Band minimum with Raman-type spin–orbit coupling, in a centred rectangular lattice with plane group cm

A spin-½ particle in the infinite plane has H = p² + 0.8 p₁σy + 0.3 σz + V, where p₁ and p₂ are the components of −i∇ along ∇x and across it (on the side of ∇y), and

V = 2 C₁ − 1.5 C₂ + 0.8 C₃
C₁ = cos x cos y
C₂ = cos x sin y
C₃ = sin 2y

The coordinates are the phases bᵢ·r of the conventional cell's reciprocal basis, so ∇² = ∂x² + 2∂y², with energies in units of ħ²b₁²/2m. Reciprocal vectors G = (h, j) have integer entries with h + j even, and |G|² = h² + 2j². Bound its least energy E₁ over all Bloch vectors. Γ is the point k = 0.

Bounds are rounded outwards (lower ones down, upper ones up), and squared distances are rounded up. Percentages come from the printed numbers.

Term by term V ≥ −(2×1 + 1.5×1 + 0.8×1) = −4.3, and subdividing the cell proves V ≥ v = −3.29. First bound E₀, the least energy of p² + V, whose eigenfunction is positive and so fully symmetric.

function | t = p² | mean square
f₁ = 1 | 0 | 1
f₂ = cos x cos y | 3 | 1/4
f₃ = cos x sin y | 3 | 1/4
f₄ = cos 2x | 4 | 1/2
f₅ = cos 2y | 8 | 1/2
f₆ = sin 2y | 8 | 1/2
f₇ = cos 2x cos 2y | 12 | 1/4
f₈ = cos 2x sin 2y | 12 | 1/4
f₉ = cos x sin 3y | 19 | 1/4

C₁f₁ = f₂
C₂f₁ = f₃
C₃f₁ = f₆
Vf₁ = 2 f₂ − 1.5 f₃ + 0.8 f₆
C₁f₂ = (1/4) f₁ + (1/4) f₄ + (1/4) f₅ + (1/4) f₇
C₂f₂ = (1/4) f₆ + (1/4) f₈
C₃f₂ = (1/2) f₃ + (1/2) f₉
Vf₂ = 0.5 f₁ + 0.4 f₃ + 0.5 f₄ + 0.5 f₅ − 0.375 f₆ + 0.5 f₇ − 0.375 f₈ + 0.4 f₉

Orthogonal to f₁ and f₂, p² + V ≥ t + v ≥ 3 − 3.29 = −0.29. So E = −1.203 is a lower bound if the Schur complement of p² + V − E on f₁ and f₂ is nonnegative. Each other function lowers that by at most the product of its couplings over t + v − E, which leaves [[a, b], [b, c]], with
a = 1.203 − 0.5625/0.913 − 0.32/5.913 ≥ 0.5327
c = 1.05075 − 0.04/0.913 − 0.125/1.913 − 0.1953125/5.913 − (25/256)/9.913 − 0.04/16.913 ≥ 0.8963
|b| = |0.5 + 0.15/0.913 + 0.15/5.913| ≤ 0.6897
As a > 0 and ac ≥ b², E₀ ≥ −1.203. From above, f₁ + u f₂ has energy (u + 0.75 u²)/(1 + 0.25 u²), and u = −0.61 gives E₀ ≤ −0.302. More functions give −0.6239 ≤ E₀ ≤ −0.6238.

Without V the least energy is min [p² − √(0.64 p² + 0.09)] = −0.300625, so E₁ ≥ −3.591. Multiplying the minimizing spinor plane wave by that eigenfunction gives E₁ ≤ E₀ − 0.300625 ≤ −0.924. Completing squares, H = (p₁ + 0.4σy)² + p₂² − 0.16 + 0.3σz + V. A gauge field, even a matrix one, can't bring the kinetic energy below that of the spinor's modulus, so this diamagnetic inequality gives E₁ ≥ E₀ − 0.16 − 0.3 ≥ −1.084. Or give a share s of p² to the spin terms and the rest to V, and add the two parts' least energies. These rows include the best of s = 0.1, 0.2, …, 0.9:

s | spin part ≥ | lattice part ≥ | E₁ ≥
0.1 | −1.615 | −0.692 | −2.307
0.3 | −0.576 | −0.870 | −1.446
0.5 | −0.391 | −1.137 | −1.528

V's symmetries, with the spin turned to match and time reversed for each reflection, leave 1/2 of the zone, a polygon with corners (1, 0), (−1, 0), (1, 1/4), (0, 3/4) and (−1, 1/4). Keep 86 spinor waves, and use H ≥ p² − 0.8 |p| − 3.59 on the rest, with |p| ≥ |G| − max |k|, in a Schur complement at energy 1.2, to get a lower matrix. Cut the domain into cells, and let μ be the lower matrix's least eigenvalue at k, which is at most the lowest band there. For any point c, μ − |k − c|² is concave in k, so its least value at the corners bounds the whole cell. With rounded entries, eight triangles give E₁ ≥ −1.191:

corners | μ there | c | squared distance to c | least difference
(0, 0), (−1, 0), (0, 1/8) | −0.965, −0.751, −0.950 | (−0.39, 0.03) | 0.154, 0.374, 0.171 | −1.125
(0, 1/8), (−1, 0), (−1, 1/4) | −0.950, −0.751, −0.749 | (−0.42, 0.12) | 0.177, 0.366, 0.371 | −1.127
(0, 1/8), (0, 3/4), (−1, 1/4) | −0.950, −0.749, −0.749 | (−0.36, 0.36) | 0.241, 0.434, 0.434 | −1.191
(1/2, 3/8), (0, 3/4), (0, 1/8) | −0.823, −0.749, −0.950 | (0.02, 0.36) | 0.231, 0.305, 0.111 | −1.061
(1/2, 3/8), (1, 1/4), (0, 3/4) | −0.823, −0.749, −0.749 | (0.5, 0.5) | 0.032, 0.375, 0.375 | −1.124
(1, 0), (0, 0), (0, 1/8) | −0.751, −0.965, −0.950 | (0.39, 0.03) | 0.374, 0.154, 0.171 | −1.125
(1, 0), (1/2, 3/8), (0, 1/8) | −0.751, −0.823, −0.950 | (0.4, 0.07) | 0.370, 0.197, 0.167 | −1.121
(1, 0), (1, 1/4), (1/2, 3/8) | −0.751, −0.749, −0.823 | (0.72, 0.21) | 0.167, 0.082, 0.103 | −0.926

Ritz's value at Γ gives E₁ ≤ −0.964274. The slack is the distance to the best upper bound, as a share of E₀ − E₁ ≈ 0.340. Now bisect the worst cell repeatedly, each half keeping its parent's bound if that is better. Here the corner values and distances aren't rounded.

method | E₁ ≥ | slack | time
diamagnetic | −1.084 | 35% | –
sharing, s = 0.3 | −1.446 | 142% | –
three triangles | −1.781 | 240% | 21 ms
eight triangles | −1.186 | 65% | 84 ms
30 triangles | −0.996 | 9.3% | 0.3 s
120 triangles | −0.964290 | 0.0047% | 1.4 s

So −0.964290 ≤ E₁ ≤ −0.964274. The spin terms gain between 1.13 and 1.14 times what they do without V. At other couplings:

spin–orbit terms times | E₀ − E₁ | without V | a near-best k
0.5 | [0.309, 0.310] | 0.300 | (0, 0)
1 | [0.340, 0.341] | 0.301 | (0, 0)
1.5 | [0.455, 0.456] | 0.423 | (0.53, 0)